Ground-state bootstrap of two coupled Kerr oscillators

Bosonic modes a and b have, with no cut-off on the number of quanta,
  H = a†²a² + a†a + b†²b² + b†b − 2(a†b + b†a).
Bound its lowest eigenvalue E₀ on both sides.

Bounds, including derived ones, are rounded outwards (lower ones down, upper ones up). Widths, growth factors and percentages come from the printed numbers.

H conserves a†a + b†b. Means are taken in a ground state, averaged over all phase rotations that fix H, (a, b) → (b, a) and complex conjugation, so they are real. The equations of motion are
  [a, H] = 2a†a² + a − 2b
  [b, H] = 2b†b² − 2a + b
No operator lowers the ground energy, so ⟨O†[H, O]⟩ ≥ 0:
  O = a: −2⟨a†²a²⟩ − ⟨a†a⟩ + 2⟨b†a⟩ ≥ 0
  O = a†: 2⟨a†²a²⟩ + 5⟨a†a⟩ − 2⟨b†a⟩ + 1 ≥ 0
  O = a†a: 2⟨b†a⟩ ≥ 0
  O = a†b: 2⟨a†²b†a²b⟩ − 2⟨a†b†²ab²⟩ + 2⟨a†b†a²⟩ + 4⟨a†b†ab⟩ − 2⟨b†²ab⟩ − 2⟨b†²b²⟩ + 2⟨b†a⟩ ≥ 0

For a short certificate, H equals −1.27 + Σ v†Gv, where the positive pivots of G's Gaussian elimination show that it is a sum of squares:
  v = (b†b, b†a, a†b, a†a, 1), G = [0.829, −0.461, 0.653, −0.74, −0.229; −0.461, 0.629, −0.162, 0.653, −0.539; 0.653, −0.162, 0.629, −0.461, −0.539; −0.74, 0.653, −0.461, 0.829, −0.229; −0.229, −0.539, −0.539, −0.229, 1.27], pivots ≈ 0.83, 0.37, 0.0061, 2.1×10⁻⁴, 0.015
    v†Gv = 0.829a†²a² + 0.192(a†²ab + a†b†a²) − 0.162(a†²b² + b†²a²) − 0.222a†b†ab + 0.192(a†b†b² + b†²ab) + 0.829b†²b² + a†a − 2(a†b + b†a) + b†b + 1.27
  v = (b², ab, a²), G = [0.171, −0.192, 0.162; −0.192, 0.222, −0.192; 0.162, −0.192, 0.171], pivots ≈ 0.17, 0.0064, 0.0016
    v†Gv = 0.171a†²a² − 0.192(a†²ab + a†b†a²) + 0.162(a†²b² + b†²a²) + 0.222a†b†ab − 0.192(a†b†b² + b†²ab) + 0.171b†²b²
So E₀ ≥ −1.27. With squares only, the optimum has ⟨(a†a + b†b − 1)(a†a + b†b − 2)⟩ = −0.073, which no whole number of quanta allows. Imposing the sign of such products, near the mean numbers that diagonalization gives for the Kerr modes and their total, closes 2.1% of its distance from the best upper bound found below.

By themselves, squares O†O with O above degree 2 add nothing, since their leading terms can't cancel. They count in the rows that impose both ⟨O†O⟩ ≥ 0 and ⟨O†[H, O]⟩ ≥ 0, which do not use the products. The table has the least and greatest ⟨H⟩ that the constraints allow, for all O up to a degree, from exactly checked semidefinite duals. The width between them is relative to 0.623, the best upper bound's gain over the best coherent state, whose energy is about −0.5.

constraints | free moments | lower | upper | width | seconds
squares only | 6 | −1.2531 | none | — | 0.05
squares and such products | 6 | −1.2504 | none | — | 0.07
both, degree 2 | 10 | −1.219 | −0.217 | 1.6 | 0.09
both, degree 3 | 17 | −1.123105626 | −1.057 | 0.11 | 0.2
both, degree 4 | 25 | −1.123105626 | −1.123105625 | 1.6×10⁻⁹ | 0.5

A trial state with 30 oscillator states a mode gives E₀ ≤ −1.123105625. With constraints left out at degree 3, each bound's distance from the opposite end of the best interval, [−1.123105626, −1.123105625], grows by the factor in brackets:

restriction | lower | upper
O above degree 2 only annihilates | −1.209 (×8.6×10⁷) | −0.224 (×14)
O above degree 2 has at most one creation operator | −1.180 (×5.7×10⁷) | −0.227 (×14)
no O above degree 2 mixes modes | −1.202 (×7.9×10⁷) | −0.344 (×12)
⟨O†[H, O]⟩ ≥ 0 only to degree 2, stationarity kept | −1.12376 (×6.5×10⁵) | −0.227 (×14)
⟨O†O⟩ only to degree 2 | −1.216 (×9.3×10⁷) | −1.054 (×1.0)

With ⟨H⟩ at most the trial state's energy, the constraints bound other means, beside uncertified values.

mean of | certified at degree 3 | an optimum with squares only
a†a | [0.99999, 1.00001] | 0.82
a†²a² | [0.37873, 0.37874] | 0.18
a†b + b†a | [1.94028, 1.94029] | 1.63
a†b†ab | [0.62126, 0.62127] | 0.42

The best coherent state, rounded to a = 0.7 and b = 0.7, gives E₀ ≤ −0.499. On the Fock states |0, 2⟩, |1, 1⟩, |2, 0⟩,
  H = [4, −2√2, 0; −2√2, 2, −2√2; 0, −2√2, 4],
and the vector (0.55, 1, 0.55) gives E₀ ≤ −1.12307. The ratio ⟨a†²a²⟩/⟨a†a⟩² is in [0.3787, 0.3788], so the number distribution is narrower than Poisson's. The covariance of a†a and b†b is negative, in [−0.37877, −0.37871].